Bazley against Temple for masses 1, 1 and 20 and charges −3/2, −1 and 4

In the 3D continuum (ħ = 1), three particles with masses 1, 1 and 20 and charges −3/2, −1 and 4 have
H = p₁²/2 + p₂²/2 + p₃²/40 + 3/(2r₁₂) − 6/r₁₃ − 4/r₂₃.
E is the bottom of the spectrum at zero total momentum, with no exchange symmetry imposed.

Final and intermediate bounds are rounded outwards (lower ones down, upper ones up), with the masses around a fixed centre rounded up. Gaps come from the printed bounds.

1. Bazley's projection. Since p₃² = (p₁ + p₂)² = p₁²/3 − p₂²/2 + (3/2)((2/3)p₁ + p₂)², the kinetic energy is at least that of masses 0.984 and 1.03 around a fixed centre. Without 3/(2r₁₂) the ground state is exp(−5.904r₁₃ − 4.12r₂₃), at −17.712 − 8.24 = −25.952, and the next level is 6.18 higher. That alone gives E ≥ −25.952. The bare ground state has ⟨r₁₂⟩ = 3/11.808 + 3/8.24 − (3·5.904² + 7·5.904·4.12 + 3·4.12²)/(2·10.024³) ≤ 0.4565, so by Cauchy–Schwarz 3/(2r₁₂) is at least (3/2)/0.4565 times its projector. That lifts this one state and leaves the next level where it is.
E ≥ −25.952 + min((3/2)/0.4565, 6.18) ≥ −22.667. It also shows that H's second level is at least −19.772.

2. Unscreened exponents. For ψ = exp(−5.71r₁₃ − 3.81r₂₃),
Hψ/ψ = −24.738105 − 0.0045/r₁₃ + 0.0005/r₂₃ + 3/(2r₁₂) − 1.087755·cos θ, with θ the angle at 3.
1/r₁₃ has mean and standard deviation 5.71, and 1/r₂₃ has 3.81; cos θ has mean 0 and variance 1/3. These are independent. Particle 2's cloud has the potential 1/r − (3.81 + 1/r)e^(−7.62r), and ⟨1/r₁₂²⟩ = ∫k dk/((1 + k²/130.4164)(1 + k²/58.0644))².
⟨1/r₁₂⟩ = 5.71·3.81·(5.71² + 3·5.71·3.81 + 3.81²)/9.52³ ≈ 2.833743
⟨1/r₁₂²⟩ = 2·21.7551²·47.1202/18.088² − 8·21.7551⁴·ln(5.71/3.81)/18.088³ ≈ 13.81412, so Var(1/r₁₂) ≈ 5.7840
⟨1/(r₁₂r₁₃)⟩ = 5.71²·3.81·13.33/9.52² ≈ 18.27063, so their covariance is about 2.0900
⟨1/(r₁₂r₂₃)⟩ = 3.81²·5.71·15.23/9.52² ≈ 13.92875, so their covariance is about 3.1322
⟨cos θ/r₁₂⟩ = 21.7551²/9.52³ ≈ 0.54854
H's mean is −24.738105 − 0.0045·5.71 + 0.0005·3.81 + (3/2)·2.833743, between −20.512 and −20.511, so E ≤ −20.511. Its variance, about (0.0045·5.71)² + (0.0005·3.81)² + 1.087755²/3 + (9/4)·5.7840 − 0.0135·2.0900 + 0.0015·3.1322 − 3.263265·0.54854, is at most 11.60.
Temple's inequality, mean − variance/(second level − mean), gives E ≥ −20.512 − 11.60/(20.511 − 19.772) ≥ −36.209.

3. Screened exponents. For ψ = exp(−5.5r₁₃ − 3r₂₃),
Hψ/ψ = −20.60625 − 0.225/r₁₃ − 0.85/r₂₃ + 3/(2r₁₂) − 0.825·cos θ.
1/r₁₃ has mean and standard deviation 5.5, and 1/r₂₃ has 3.
⟨1/r₁₂⟩ = 5.5·3·(5.5² + 3·5.5·3 + 3²)/8.5³ ≈ 2.38449
⟨1/r₁₂²⟩ = 2·16.5²·39.25/21.25² − 8·16.5⁴·ln(5.5/3)/21.25³ ≈ 9.87238, so Var(1/r₁₂) ≈ 4.1866
⟨1/(r₁₂r₁₃)⟩ = 5.5²·3·11.5/8.5² ≈ 14.4446, so their covariance is about 1.3299
⟨1/(r₁₂r₂₃)⟩ = 3²·5.5·14/8.5² ≈ 9.59170, so their covariance is about 2.4382
⟨cos θ/r₁₂⟩ = 16.5²/8.5³ ≈ 0.44331
H's mean is −20.60625 − 0.225·5.5 − 0.85·3 + (3/2)·2.38449, between −20.818 and −20.817, so E ≤ −20.817. Its variance, about (0.225·5.5)² + (0.85·3)² + 0.825²/3 + (9/4)·4.1866 − 0.675·1.3299 − 2.55·2.4382 − 2.475·0.44331, is at most 9.469.
Temple's inequality gives E ≥ −20.818 − 9.469/(20.817 − 19.772) ≥ −29.880.

4. Retuned exponents, aimed at Temple's bound. For ψ = exp(−5.63r₁₃ − 3.2r₂₃),
Hψ/ψ = −22.0168725 − 0.0885/r₁₃ − 0.64/r₂₃ + 3/(2r₁₂) − 0.9008·cos θ.
1/r₁₃ has mean and standard deviation 5.63, and 1/r₂₃ has 3.2.
⟨1/r₁₂⟩ = 5.63·3.2·(5.63² + 3·5.63·3.2 + 3.2²)/8.83³ ≈ 2.511766
⟨1/r₁₂²⟩ = 2·18.016²·41.9369/21.4569² − 8·18.016⁴·ln(5.63/3.2)/21.4569³ ≈ 10.93104, so Var(1/r₁₂) ≈ 4.6221
⟨1/(r₁₂r₁₃)⟩ = 5.63²·3.2·12.03/8.83² ≈ 15.64988, so their covariance is about 1.5086
⟨1/(r₁₂r₂₃)⟩ = 3.2²·5.63·14.46/8.83² ≈ 10.69191, so their covariance is about 2.6543
⟨cos θ/r₁₂⟩ = 18.016²/8.83³ ≈ 0.47145
H's mean is −22.0168725 − 0.0885·5.63 − 0.64·3.2 + (3/2)·2.511766, between −20.796 and −20.795, so E ≤ −20.795. Its variance, about (0.0885·5.63)² + (0.64·3.2)² + 0.9008²/3 + (9/4)·4.6221 − 0.2655·1.5086 − 1.92·2.6543 − 2.7024·0.47145, is at most 8.342.
Temple's inequality gives E ≥ −20.796 − 8.342/(20.795 − 19.772) ≥ −28.951.

Result: −22.667 ≤ E ≤ −20.817. Relative to the trial state's total binding, 20.817, the gaps are 24.7% (no repulsion), 8.9% (Bazley), 73.9% (Temple, unscreened exponents), 43.5% (Temple, screened exponents) and 39.1% (Temple, retuned exponents). A large basis gives −20.895 (uncertified), 1.772 above the lower bound and 0.078 below the upper. By Eckart's inequality, the ground state's weight in exp(−5.5r₁₃ − 3r₂₃) is at least (20.817 − 19.772)/(22.667 − 19.772) ≥ 0.36.

Second case. Three particles with masses 1, 1 and 20 and charges −2, −1 and 6 have
H = p₁²/2 + p₂²/2 + p₃²/40 + 2/r₁₂ − 12/r₁₃ − 6/r₂₃.

1. Bazley's projection. Since p₃² = (p₁ + p₂)² = p₁²/2 − p₂² + 2((1/2)p₁ + p₂)², the kinetic energy is at least that of masses 0.976 and 1.06 around a fixed centre. Without 2/r₁₂ the ground state is exp(−11.712r₁₃ − 6.36r₂₃), at −70.272 − 19.08 = −89.352, and the next level is 14.31 higher. That alone gives E ≥ −89.352. The bare ground state has ⟨r₁₂⟩ = 3/23.424 + 3/12.72 − (3·11.712² + 7·11.712·6.36 + 3·6.36²)/(2·18.072³) ≤ 0.2747, so by Cauchy–Schwarz 2/r₁₂ is at least 2/0.2747 times its projector.
E ≥ −89.352 + min(2/0.2747, 14.31) ≥ −82.072. It also shows that H's second level is at least −75.042.

2. Unscreened exponents. For ψ = exp(−11.4r₁₃ − 5.71r₂₃),
Hψ/ψ = −85.3461525 − 0.03/r₁₃ − 0.0045/r₂₃ + 2/r₁₂ − 3.2547·cos θ, with θ the angle at 3.
1/r₁₃ has mean and standard deviation 11.4, and 1/r₂₃ has 5.71; cos θ has mean 0 and variance 1/3. These are independent. Particle 2's cloud has the potential 1/r − (5.71 + 1/r)e^(−11.42r), and ⟨1/r₁₂²⟩ = ∫k dk/((1 + k²/519.84)(1 + k²/130.4164))².
⟨1/r₁₂⟩ = 11.4·5.71·(11.4² + 3·11.4·5.71 + 5.71²)/17.11³ ≈ 4.65037
⟨1/r₁₂²⟩ = 2·65.094²·162.5641/97.3559² − 8·65.094⁴·ln(11.4/5.71)/97.3559³ ≈ 37.7290, so Var(1/r₁₂) ≈ 16.103
⟨1/(r₁₂r₁₃)⟩ = 11.4²·5.71·22.82/17.11² ≈ 57.8444, so their covariance is about 4.8302
⟨1/(r₁₂r₂₃)⟩ = 5.71²·11.4·28.51/17.11² ≈ 36.1971, so their covariance is about 9.6435
⟨cos θ/r₁₂⟩ = 65.094²/17.11³ ≈ 0.84593
H's mean is −85.3461525 − 0.03·11.4 − 0.0045·5.71 + 2·4.65037, between −76.414 and −76.413, so E ≤ −76.413. Its variance, about (0.03·11.4)² + (0.0045·5.71)² + 3.2547²/3 + 4·16.103 − 0.12·4.8302 − 0.018·9.6435 − 13.0188·0.84593, is at most 56.30.
Temple's inequality, mean − variance/(second level − mean), gives E ≥ −76.414 − 56.30/(76.413 − 75.042) ≥ −117.479.

3. Screened exponents. For ψ = exp(−11.3r₁₃ − 4.4r₂₃),
Hψ/ψ = −77.20125 − 0.135/r₁₃ − 1.38/r₂₃ + 2/r₁₂ − 2.486·cos θ.
1/r₁₃ has mean and standard deviation 11.3, and 1/r₂₃ has 4.4.
⟨1/r₁₂⟩ = 11.3·4.4·(11.3² + 3·11.3·4.4 + 4.4²)/15.7³ ≈ 3.8056766
⟨1/r₁₂²⟩ = 2·49.72²·147.05/108.33² − 8·49.72⁴·ln(11.3/4.4)/108.33³ ≈ 25.680660, so Var(1/r₁₂) ≈ 11.1975
⟨1/(r₁₂r₁₃)⟩ = 11.3²·4.4·20.1/15.7² ≈ 45.814855, so their covariance is about 2.81071
⟨1/(r₁₂r₂₃)⟩ = 4.4²·11.3·27/15.7² ≈ 23.963390, so their covariance is about 7.21841
⟨cos θ/r₁₂⟩ = 49.72²/15.7³ ≈ 0.638798
H's mean is −77.20125 − 0.135·11.3 − 1.38·4.4 + 2·3.8056766, between −77.188 and −77.187, so E ≤ −77.187. Its variance, about (0.135·11.3)² + (1.38·4.4)² + 2.486²/3 + 4·11.1975 − 0.54·2.81071 − 5.52·7.21841 − 9.944·0.638798, is at most 38.34.
Temple's inequality gives E ≥ −77.188 − 38.34/(77.187 − 75.042) ≥ −95.063.

4. Retuned exponents, aimed at Temple's bound. For ψ = exp(−11.38r₁₃ − 4.6r₂₃),
Hψ/ψ = −79.09881 − 0.051/r₁₃ − 1.17/r₂₃ + 2/r₁₂ − 2.6174·cos θ.
1/r₁₃ has mean and standard deviation 11.38, and 1/r₂₃ has 4.6.
⟨1/r₁₂⟩ = 11.38·4.6·(11.38² + 3·11.38·4.6 + 4.6²)/15.98³ ≈ 3.94738
⟨1/r₁₂²⟩ = 2·52.348²·150.6644/108.3444² − 8·52.348⁴·ln(11.38/4.6)/108.3444³ ≈ 27.5579, so Var(1/r₁₂) ≈ 11.976
⟨1/(r₁₂r₁₃)⟩ = 11.38²·4.6·20.58/15.98² ≈ 48.0103, so their covariance is about 3.0891
⟨1/(r₁₂r₂₃)⟩ = 4.6²·11.38·27.36/15.98² ≈ 25.8000, so their covariance is about 7.6421
⟨cos θ/r₁₂⟩ = 52.348²/15.98³ ≈ 0.67154
H's mean is −79.09881 − 0.051·11.38 − 1.17·4.6 + 2·3.94738, between −77.167 and −77.166, so E ≤ −77.166. Its variance, about (0.051·11.38)² + (1.17·4.6)² + 2.6174²/3 + 4·11.976 − 0.204·3.0891 − 4.68·7.6421 − 10.4696·0.67154, is at most 36.07.
Temple's inequality gives E ≥ −77.167 − 36.07/(77.166 − 75.042) ≥ −94.150.

Result: −82.072 ≤ E ≤ −77.187. Relative to the trial state's total binding, 77.187, the gaps are 15.8% (no repulsion), 6.3% (Bazley), 52.2% (Temple, unscreened exponents), 23.2% (Temple, screened exponents) and 22.0% (Temple, retuned exponents). A large basis gives −77.282 (uncertified). By Eckart's inequality, the ground state's weight in exp(−11.3r₁₃ − 4.4r₂₃) is at least (77.187 − 75.042)/(82.072 − 75.042) ≥ 0.30.